Quantum Max Cut on a tree with 10 vertices

On 10 qubits, hᵢⱼ = (1 − SWAPᵢⱼ)/2 projects on a singlet. Bound the top eigenvalue λ of Σ hᵢⱼ over the 9 edges 1–2, 2–3, 2–6, 3–4, 5–6, 6–7, 6–10, 8–9, 9–10.

Bounds are rounded outwards (lower ones down, upper ones up). Percentages come from the printed bounds, and the share of λ that the matching achieves is rounded down.

Any state's score bounds λ from below. A maximum cut, {1,3,6,9} | {2,4,5,7,8,10}, takes every edge, and scores 9/2 as a product state. Singlets on the matching 1–2, 3–4, 6–10, 8–9 leave 1/4 on the other edges, and score 4 + 5/4 = 5.25.

From above, a star of d edges has Σh ≤ (d+1)/2, so the positive parts of 2⟨h⟩ − 1 form a fractional matching. Its dual, yᵢ + yⱼ ≥ 1 with y = 1 on {1,3,6,9} (0 elsewhere), gives λ ≤ (9 + 4)/2 = 6.5.

Squares of Hermitian operators are nonnegative, and expand by h² = h and {hᵢⱼ, hᵢₖ} = (hᵢⱼ + hᵢₖ − hⱼₖ)/2.
  (7 − 6h₁,₂ − 2(h₂,₃ + h₂,₆))² = 49 − 36h₁,₂ − 16(h₂,₃ + h₂,₆) − 6(h₁,₃ + h₁,₆) − 2h₃,₆, weight 3
  (5 − 2h₂,₃ − 4h₃,₄)² = 25 − 12h₂,₃ − 20h₃,₄ − 4h₂,₄, weight 5
  (9 − 2h₂,₆ − 4(h₅,₆ + h₆,₇ + h₆,₁₀))² = 81 − 20h₂,₆ − 36(h₅,₆ + h₆,₇ + h₆,₁₀) − 4(h₂,₅ + h₂,₇ + h₂,₁₀) − 8(h₅,₇ + h₅,₁₀ + h₇,₁₀), weight 3
  (3 − 2(h₈,₉ + h₉,₁₀))² = 9 − 6(h₈,₉ + h₉,₁₀) − 2h₈,₁₀, weight 18
The weighted sum is ≥ 0, with constant 3×49 + 5×25 + 3×81 + 18×9 = 677. Dropping non-edges, each coefficient of −h should reach 108:
  1–2: 3×36 = 108
  2–3: 3×16 + 5×12 = 108
  2–6: 3×16 + 3×20 = 108
  3–4: 5×20 = 100, short by 8
  5–6, 6–7: 3×36 = 108
  6–10: 3×36 = 108
  8–9: 18×6 = 108
  9–10: 18×6 = 108
Since h ≤ 1, λ ≤ (677 + 8)/108 < 6.3426.

Diagonalization certifies 6.14799 ≤ λ ≤ 6.14800. Measured from the lower end, the stars are 5.7% off and these squares 3.2%. At level k of a hierarchy, a semidefinite program finds the best sum of squares of degree-k polynomials in Paulis or swaps:
  Pauli level 1 (37 moments): λ ≤ 9.0001, 46% off
  swap level 1 (471 moments): λ ≤ 6.1637, 0.26% off
  Pauli level 2 (471 moments, 0.2 s): λ ≤ 6.1565, 0.14% off
  swap level 1 plus products of two edges (748 moments, 0.3 s): λ ≤ 6.14822, 0.0037% off

Uncertified ⟨h⟩ at swap level 1 (in brackets, the top eigenstate), for one edge of each symmetry class: 0.88 (0.89) on 1–2, 0.50 (0.49) on 2–3, 0.47 (0.45) on 2–6, 0.93 (0.93) on 3–4, 0.67 (0.67) on 5–6, 0.58 (0.57) on 6–10, 0.81 (0.82) on 8–9, 0.66 (0.65) on 9–10.

Total spin 5 scores 0. For each lower total spin S, the top eigenvalue, and its bound from swap level 1 with ⟨hS²⟩ = S(S+1)⟨h⟩ imposed:
  S = 4, irrep [9,1], dimension 10 − 1 = 9: 2.674; bound 2.674
  S = 3, irrep [8,2], dimension 45 − 10 = 35: 4.229; bound 4.352
  S = 2, irrep [7,3], dimension 120 − 45 = 75: 5.535; bound 5.661
  S = 1, irrep [6,4], dimension 210 − 120 = 90: 6.148; bound 6.163
  S = 0, irrep [5,5], dimension 252 − 210 = 42: 5.863; bound 5.875
Only S = 1 has a bound reaching λ.

By the printed squares alone, the matching achieves 5.25/6.3426 ≥ 82.7% of λ.